Choosing moments to bound the energy of a seven-site cluster with 14 bonds in the attractive Hubbard model

The seven sites have one orbital each, and the 14 bonds are 1–2–3–4–5–6, 1–4, 1–6, 1–7, 2–5, 2–6, 2–7, 3–7, 4–6 and 4–7. The Hamiltonian is H = −Σ tᵢⱼhᵢⱼ + U Σ nᵢ↑nᵢ↓, where hᵢⱼ = Σσ (c†ᵢσ cⱼσ + h.c.) hops along a bond. The hopping tᵢⱼ is −1.5 on 2–6, 2–7, 4–6 and 4–7, and −1 on the other bonds, with U = −2.

E₀ is the lowest energy of this finite lattice model with nine electrons. Which of 10 families of constraints raise a lower bound on it most cheaply?

Bounds are rounded outwards (lower ones down, upper ones up). Unless stated otherwise, gaps and percentages come from the printed numbers.

The one-electron levels are −3.216, −1.650, −1, 0, 0.079, 1 and 4.788, so nine free electrons leave an open shell, with one in the orbital at 0.079, at a total of −11.65. With the interaction, the best determinant found gives E₀ ≤ −17.4637, and a Lanczos vector of spin 1/2 over 735 determinants gives E₀ ≤ −17.7054. Their difference, 0.2417, serves as the correlation energy.

A ground state chosen with total Sᶻ = ½ makes the matrix ⟨A†B⟩ positive semidefinite for A, B in any list of operators, and has ⟨A†(Σnᵢ − 9)⟩ = ⟨A†(Sᶻ − ½)⟩ = 0, so the least ⟨H⟩ under these conditions is a lower bound. The first list has 1, cᵢσ, nᵢ, nᵢ↑nᵢ↓, cᵢ↑cᵢ↓, the spins Sᵢ and their adjoints. Averaging over the four permutations of the sites that preserve H leaves 133 unknown moments, and the bound is −19.6548, which up to rounding is the free value plus U for four pairs. No state has the optimal moments found. They make site 6 empty, single and double with probabilities p₀ = 0.417, p₁ = 0.009 and p₂ = 0.574, for which Cauchy–Schwarz limits √(⟨h₁₆⟩² + ⟨h₂₆⟩² + ⟨h₄₆⟩² + ⟨h₅₆⟩²) to √(8p₁)(√p₀ + √p₂) = 0.38, yet they have √(0.713² + 0.712² + 0.712² + 1.350²) = 1.83.

At site 3 the equations of motion are
  [c₃↑, H] = c₂↑ + c₄↑ + c₇↑ − 2n₃↓c₃↑,
  [n₃↓c₃↑, H] = −2n₃↓c₃↑ + (n₃↓c₂↑ − S⁻₃c₂↓ + c†₂↓c₃↑c₃↓) + (n₃↓c₄↑ − S⁻₃c₄↓ + c†₄↓c₃↑c₃↓) + (n₃↓c₇↑ − S⁻₃c₇↓ + c†₇↓c₃↑c₃↓).
They suggest some of these 10 candidates, each taken together with adjoints, spin-rotated images and i ↔ j:
- Hubbard operators: nᵢ↓cᵢ↑ on the 7 sites
- bond hops: c†ᵢσ cⱼσ′ on the 14 bonds
- bond pairs: cᵢσ cⱼσ′ on the 14 bonds
- charge-dressed electrons: nᵢcⱼ↑ on the 14 bonds
- pair-dressed holes: c†ⱼ↓cᵢ↑cᵢ↓ on the 14 bonds
- spin twists: Sᵢ×Sⱼ on the 14 bonds
- spin-dressed Hubbard operators: Sᶻᵢ(nⱼ↓ − ½)cⱼ↑ + S⁻ᵢ(nⱼ↑ − ½)cⱼ↓ on the 14 bonds
- distant pair dressings: c†ₖ↓cᵢ↑cᵢ↓ on the 7 pairs i, k two bonds apart
- distant pairs: cᵢσ cₖσ′ on the 7 pairs i, k two bonds apart
- three-site density matrices: ρ ⪰ 0 on the 28 connected triples

Each round tries every candidate left. The table gives the share of the remaining gap that it closes, and in brackets the moments that it adds. Of those that close at least 2% and a third of the round's largest share, the best per added moment is kept. A row ends when its family is kept. We stop after six rounds. Figures for sets whose bounds aren't printed use unrounded values.

candidate | round 1 | round 2 | round 3 | round 4 | round 5 | round 6
Hubbard operators | 77% (54)
bond hops | 64% (387) | 5% (367) | 25% (355) | 28% (289) | 23% (241)
bond pairs | 0% (227) | 0% (207) | 0% (177) | 1% (147) | 1% (135) | 13% (29)
charge-dressed electrons | 0% (302) | 38% (332) | 44% (476)
pair-dressed holes | 0% (276) | 22% (340) | 24% (516) | 59% (501)
spin twists | 0% (88) | 0% (88) | 0.1% (88) | <0.1% (88) | 0% (88) | 1% (284)
spin-dressed Hubbard operators | 10% (376) | 4% (373) | 5% (555) | 10% (881) | 6% (1078) | 7% (1015)
distant pair dressings | 0% (127) | 40% (167)
distant pairs | 0% (97) | 0% (83) | 8% (58) | 1% (58) | 1% (46) | 5% (13)
three-site density matrices | 67% (1455) | 58% (1401) | 51% (1353) | 50% (1114) | 45% (973) | 44% (871)

round | added | moments | largest block | seconds for the kept set | E₀ ≥ | gap/correlation energy
1 | Hubbard operators | 187 | 11 | 0.1 | −18.1591 | 188%
2 | distant pair dressings | 354 | 15 | 0.2 | −17.9778 | 113%
3 | charge-dressed electrons | 830 | 25 | 0.9 | −17.8575 | 63%
4 | pair-dressed holes | 1331 | 35 | 2.5 | −17.7674 | 26%
5 | bond hops | 1572 | 35 | 5.7 | −17.7531 | 20%
6 | three-site density matrices | 2443 | 35 | 13 | −17.7322 | 11%

The distant pair dressings work together with the Hubbard operators: they raise the bound by under 0.001 in round 1, but by 0.1813 in round 2. Once the Hubbard operators are in, the gain from three-site density matrices falls from 1.306 to 0.265. Leaving one family out of the final set multiplies its gap by 4.9 (Hubbard operators), 1.71 (distant pair dressings), 2.2 (charge-dressed electrons), 1.97 (pair-dressed holes), 1.29 (bond hops) and 1.78 (three-site density matrices).

Here are some uncertified moments of the optima found, beside the symmetry-averaged trial state's. Spin correlations are left out where the energy needn't fix them yet.

moment | round 1 | round 2 | round 6 | trial state
⟨n₁⟩ | 1.515 | 1.464 | 1.371 | 1.339
⟨n₂⟩ | 1.219 | 1.359 | 1.582 | 1.632
⟨n₃⟩ | 1.282 | 1.209 | 1.067 | 1.039
⟨n₆⟩ | 1.241 | 1.200 | 1.165 | 1.160
⟨n₁↑n₁↓⟩ | 0.630 | 0.584 | 0.462 | 0.431
⟨n₂↑n₂↓⟩ | 0.489 | 0.536 | 0.647 | 0.676
⟨n₃↑n₃↓⟩ | 0.520 | 0.461 | 0.343 | 0.318
⟨n₆↑n₆↓⟩ | 0.444 | 0.415 | 0.381 | 0.373
⟨h₁₂⟩ | −0.566 | −0.552 | −0.562 | −0.558
⟨h₁₆⟩ | −0.657 | −0.697 | −0.744 | −0.753
⟨h₂₃⟩ | −0.523 | −0.526 | −0.513 | −0.513
⟨h₂₆⟩ | −0.715 | −0.709 | −0.699 | −0.698
⟨h₃₇⟩ | −1.130 | −1.153 | −1.235 | −1.255
⟨S₁·S₂⟩ | – | – | −0.024 | −0.025
⟨S₁·S₆⟩ | – | – | −0.033 | −0.034
⟨S₂·S₃⟩ | – | – | −0.023 | −0.023
⟨S₂·S₆⟩ | – | – | −0.043 | −0.043

The mean occupations per one-electron orbital, each rounded on its own, are:

level | round 1 | round 2 | round 6 | trial state
−3.216 | 1.997 | 1.995 | 1.992 | 1.993
−1.650 | 1.987 | 1.976 | 1.969 | 1.969
−1.000 | 1.952 | 1.928 | 1.941 | 1.944
0.000 | 1.237 | 1.506 | 1.906 | 1.996
0.079 | 1.407 | 1.298 | 1.067 | 1.012
1.000 | 0.409 | 0.287 | 0.109 | 0.069
4.788 | 0.010 | 0.011 | 0.017 | 0.017

With the multipliers checked in interval arithmetic, the families kept give −17.7322 ≤ E₀ ≤ −17.7054. For other values of U, here is the bracket with the first list and Hubbard operators, and the share of it that one more family closes.

U | −8 | 1 | 2 | 4 | 8 | 16
E₀ ≤ | −38.557 | −8.852 | −6.192 | −1.219 | 7.897 | 24.862
E₀ ≥ | −40.429 | −8.979 | −6.579 | −2.113 | 6.454 | 23.095
bond hops | 0% | 8% | 6% | 5% | 4% | 3%
bond pairs | 0% | 0% | 0% | 0% | 0% | 0%
charge-dressed electrons | 26% | 29% | 22% | 18% | 17% | 18%
pair-dressed holes | 16% | 17% | 12% | 9% | 7% | 6%
spin twists | 0% | 0% | 0% | 0% | 0% | 0%
spin-dressed Hubbard operators | 3% | 7% | 8% | 12% | 15% | 23%
distant pair dressings | 27% | 34% | 27% | 25% | 22% | 18%
distant pairs | 0% | 0% | 0% | 0% | 0% | 0.1%
three-site density matrices | 49% | 51% | 47% | 45% | 46% | 46%